Is there a gap in a qubit chain with the moves 0101 ↔ 1001 ↔ 1010 and 1011 ↔ 1110?

Each site of an infinite chain has the states |0⟩, |1⟩, and H = Σhᵢ, where hᵢ acts on 4 consecutive sites as 2P₁ + P₂ + (1/2)P₃, with orthogonal projectors on
P₁: |0101⟩ − 3|1001⟩ + 2|1010⟩
P₂: |1011⟩ − 3|1110⟩
P₃: the span of |0100⟩, |0110⟩, |1101⟩
Bound Δ, the infimum of the positive spectrum over all finite defects and domain walls between zero-energy states.

All bounds are rounded outwards (lower ones down, upper ones up). The percentage width comes from the printed bounds, as does the percentage after “at least”, which is rounded down.

The moves conserve the count N(1). Up to period 3, the repeating patterns on which no term acts are 0 and 1.

Upper bounds. H maps a finite defect in such patterns only to other shapes and positions of it, and any positive level among these is at least Δ (z is the Bloch phase per step, tried at ±1). A search of hundreds of defects for low levels gave these examples:
- …111 0 111… only hops, in steps of 2. On it 10H = 15 − 3z − 3z⁻¹. At z = 1 this is 9/10.
- …000 101 000… and …000 1001 000… form a closed class, which travels in steps of 1. On it 14H = [[17+4z+4z⁻¹,−6−12z⁻¹], [−6−12z,32]]. At z = −1 the lowest level is (41 − √673)/28 ≤ 0.5378.
- …000 1 000… cannot move. On it H = 1/2.
- …000 10111110 111… reaches more than 1000 shapes. Keeping 3, 10, 40, 200, 1000 of them, always adding the narrowest neighbour (widths up to 8, 8, 8, 9, 12), and minimizing ⟨H²⟩/⟨H⟩, which ignores zero modes, gives Δ ≤ 1.73, 0.145, 0.0542, 0.0472, 0.04655.

On 5 sites, h₁+h₂ splits the strings on which it acts into connected classes. Those with the lowest nonzero levels are:
00101 01001 01010 10010 10100: [[2,−6,4,0,0], [−6,25,−12,0,0], [4,−12,10,−6,4], [0,0,−6,18,−12], [0,0,4,−12,15]]/14, characteristic polynomial x(x − 2)(196x³ − 588x² + 243x − 23), eigenvalues 0, 0.140, 0.332, 2, 2.53
01011 01110 10011 10101 11001 11010: [[17,−21,−30,20,0,0], [−21,63,0,0,0,0], [−30,0,90,−60,0,0], [20,0,−60,50,−30,20], [0,0,0,−30,90,−60], [0,0,0,20,−60,75]]/70, characteristic polynomial x²(980x⁴ − 5390x³ + 9916x² − 6845x + 1350), eigenvalues 0 (×2), 0.324, 0.985, 1.81, 2.38
10111 11101: [[1,−3], [−3,14]]/10, characteristic polynomial 20x² − 30x + 1, eigenvalues (15 − √205)/20, (15 + √205)/20

On 7 sites, h₁+h₂+h₃+h₄ has these lowest classes:
0000100 (and 14 more with this spectrum): 1/2
the 9 strings connected to 0000101: eigenvalues 0.00544, 0.166, 1/2 (×2), 0.637, …
the 25 strings connected to 0001011: eigenvalues 0.0101, 0.0435, 0.180, 0.290, …
the 26 strings connected to 0010111: eigenvalues 0.0336, 0.149, 0.256, 0.485, …
0011011 0011110 (and 1 more with this spectrum): [[11,−3], [−3,9]]/10, characteristic polynomial 10x² − 20x + 9, eigenvalues (10 − √10)/10, (10 + √10)/10
the 18 strings connected to 0101111: eigenvalues 0.0219, 0.0336, 0.350, 0.685, …
0110110 0111100: [[16,−3], [−3,9]]/10, characteristic polynomial 20x² − 50x + 27, eigenvalues (25 − √85)/20, (25 + √85)/20
1011000 1110000: [[6,−3], [−3,9]]/10, characteristic polynomial 20x² − 30x + 9, eigenvalues (15 − 3√5)/20, (15 + 3√5)/20
1011111 1110111 1111101: [[1,−3,0], [−3,15,−3], [0,−3,14]]/10, characteristic polynomial 200x³ − 600x² + 442x − 15, eigenvalues 0.0356, 1.18, 1.79
1101111 1111011 1111110: [[6,−3,0], [−3,15,−3], [0,−3,9]]/10, characteristic polynomial 200x³ − 600x² + 522x − 135, eigenvalues 0.487, 0.818, 1.70

Lower bounds. Let εₘ be the least nonzero level of m consecutive terms with open ends. Terms more than 3 apart commute, so their products are ≥ 0, and ‖h‖ ≤ 2. Squaring the block and adding its translates, as Knabe did, then gives Δ ≥ (mεₘ − 3² × 2)/(m − 3), which no length below makes positive. More flexibly, a semidefinite program makes Σᵢⱼhᵢhⱼ/(m − |i − j|) − γΣhᵢ/m + Y⊗1 − 1⊗Y ≥ 0 on the block, where Y acts on the excited states of m − 1 terms, within each class of strings that they connect. Over all translates Y cancels and only distant products are missing, so H² ≥ γH and Δ ≥ γ.
m | largest matrix | εₘ ≥ | in the class of | unknowns in Y | γ | seconds
4 | 26 | 0.00543 | 0000101 | 214 | fails (≈ −0.20) | 0.1
5 | 53 | 0.00543 | 00000101 | 935 | 0.0406 | 0.8
6 | 112 | 0.00543 | 000000101 | 4018 | 0.04588 | 18
7 | 225 | 0.00543 | 0000000101 | – | not run | 0.1

What mattered at m = 5. Each version of that inequality is limited by a worst block state (uncertified), whose products at distance 0, 1, … add up to about the best γ, in units of its energy. With Y = 0 it has 13, 28, 4, 21, 34% of its energy on successive terms, whereas Y forces equal shares.
version | % of its energy in the leading parts of h | products by distance | γ
Y = 0 | P₁: 88, P₃: 12, the rest: <1 | 1.824, −0.578, 0.299, −3.395, 0.003 | none
no products beyond distance 3 | P₃: 59, P₂: 24, P₁: 17 | 0.8711, −0.4834, −0.1772, −0.1912 | 0.0192
full | P₃: 66, P₂: 27, P₁: 7 | 0.7436, −0.5567, −0.1507, −0.0002, 0.0047 | 0.0406

So 0.04588 ≤ Δ ≤ 0.04655, a width of 1.4% of the upper bound. The level ε₇ ≤ 0.00544, with ≈0, ≈0, ≈0, <1, 50, 28, 22% of its energy on successive terms, lies at least 88% below Δ: the ends put it inside the bulk gap.